Ising model on the trellis lattice: how to share the energy among clusters

The infinite trellis lattice has sites (0,0), (0,1), repeated with periods (2,0) and (1,2), with metric R² = x² + 3y². Each site has a spin σ = ±1, and H = Σ J σᵢσⱼ, counting each pair once, with couplings labelled by symmetry class.

class | R² | example | pairs per site
1 | 3 | (0,0) to (0,1) | 1/2
2 | 4 | (1,−1) to (0,0) | 1
2′ | 4 | (0,0) to (2,0) | 1
3 | 7 | (0,0) to (2,1) | 1

Bound the ground-state energy per site, E₀, for (J₁, J₂, J₂′, J₃) = (10, 8, 9, 2), (4, 2, 2, 1) and (12, −7, 3, 1).

With spatial averages C = ⟨σᵢσⱼ⟩, the energy per site is E = (1/2)J₁C₁ + J₂C₂ + J₂′C₂′ + J₃C₃. If a cluster's energy ε averages to E over its symmetry images, then E₀ ≥ min ε. Equal shares divide each coefficient by the number of such terms in the cluster. Optimized shares, from a linear program, move weight between terms that are congruent under the lattice's symmetries. Consistent marginals also allow differences of congruent products that are not in H, which average to zero too. Every bound is checked exactly on all states. The clusters need not be nested, and a site's letter also stands for its value.

sites | cluster | terms in C₁, C₂, C₂′, C₃ | states up to symmetry
6 | a (1,−1), b (0,0), c (2,0), d (0,1), e (2,1), f (1,2) | 2, 4, 2, 2 | 24
7 | a (1,−1), b (−2,0), c (0,0), d (2,0), e (4,0), f (0,1), g (2,1) | 2, 2, 4, 4 | 72
10 | a (−1,−1), b (1,−1), c (−2,0), d (0,0), e (2,0), f (−2,1), g (0,1), k (2,1), l (−1,2), m (1,2) | 3, 8, 6, 4 | 288
12 | a (1,−2), b (−1,−1), c (1,−1), d (3,−1), e (0,0), f (2,0), g (0,1), k (2,1), l (−1,2), m (1,2), o (3,2), p (1,3) | 4, 8, 6, 6 | 1120

The 6-site cluster can be checked by hand. The table below lists its states up to symmetry and a flip of all spins, with their sums of the terms in C₁, C₂, C₂′, C₃, and their energies.
For (10, 8, 9, 2), equal shares for (C₁, C₂, C₂′, C₃) are (5/2, 2, 9/2, 1), which gives ε₁ ≥ −12.
For (4, 2, 2, 1), equal shares are (1, 1/2, 1, 1/2), which gives ε₂ ≥ −3.
For (12, −7, 3, 1), equal shares are (3, −7/4, 3/2, 1/2), which gives ε₃ ≥ −11.

abcdef | sums of its terms | 2ε₁ | 2ε₂ | 4ε₃
++++++ | 2, 4, 2, 2 | 48 | 14 | 12
+++++− | 2, 0, 2, 2 | 32 | 10 | 40
++++−+ | 0, 2, 0, 0 | 8 | 2 | −14
++++−− | 0, 2, 0, 0 | 8 | 2 | −14
+++−−+ | −2, 0, 2, −2 | 4 | −2 | −16
+++−−− | −2, 4, 2, −2 | 20 | 2 | −44
++−++− | 0, −2, 0, 0 | −8 | −2 | 14
++−+−+ | 2, 0, −2, −2 | −12 | −2 | 8
++−+−− | 2, 0, −2, −2 | −12 | −2 | 8
++−−++ | −2, 0, −2, 2 | −24 | −6 | −32
++−−+− | −2, 0, −2, 2 | −24 | −6 | −32
++−−−+ | 0, −2, 0, 0 | −8 | −2 | 14
+−−++− | −2, −4, 2, −2 | −12 | −6 | 12
+−−−−+ | 2, −4, 2, 2 | 16 | 6 | 68

For (10, 8, 9, 2), take σ = −1 only where 2x − y ≡ 0, 3 mod 8 (4-site cell). Its moments (C₁, C₂, C₂′, C₃) are (−1, 0, −1, 1), so E₀ ≤ −12. The table gives a lowest state of each cluster under equal shares, and its lower bounds. Gaps, in brackets, are relative to the ordering energy (a uniformly random configuration’s energy minus this one’s), 12. Consistent marginals gain nothing over optimized shares on these clusters. An entry “same” repeats the bound to its left.

sites | lowest state | equal | optimized
6 | ++−−++ | −12 | same
7 | ++−−+++ | −13 (8.3%) | −12
10 | +−+−+−+−+− | −12 | same
12 | ++−++−−++−++ | −12 | same

So E₀ = −12. On 7 sites equal shares pick ++−−+++, which, averaged over the cluster's symmetries, gives ⟨cg⟩ = −1 but ⟨bf⟩ = 1, although these are congruent.

For (4, 2, 2, 1), take σ = −1 only where y ≡ 0 mod 2 (2-site cell). Its moments are (−1, −1, 1, −1), so E₀ ≤ −3. Gaps, in brackets, are relative to the ordering energy, 3. Consistent marginals gain nothing over optimized shares on these clusters.

sites | lowest state | equal | optimized
6 | ++−−++ | −3 | same
7 | ++−−+++ | −4 (33%) | −3
10 | +−−+++−−−+ | −11/3 (22%) | −3
12 | ++−−−++−−++− | −10/3 (11%) | −3

So E₀ = −3.

For (12, −7, 3, 1), take σ = −1 only where x + y ≡ 0 mod 2 (4-site cell). Its moments are (−1, 1, 1, −1), so E₀ ≤ −11. Gaps, in brackets, are relative to the ordering energy, 11. Consistent marginals gain nothing over optimized shares on these clusters.

sites | lowest state | equal | optimized
6 | +++−−− | −11 | same
7 | +−++−−− | −13 (18%) | −11
10 | +++++−−−−− | −11 | same
12 | +−−−−−+++++− | −11 | same

So E₀ = −11.

The linear programs for the two largest clusters took 0.09 s on 10 sites and 0.3 s on 12 sites.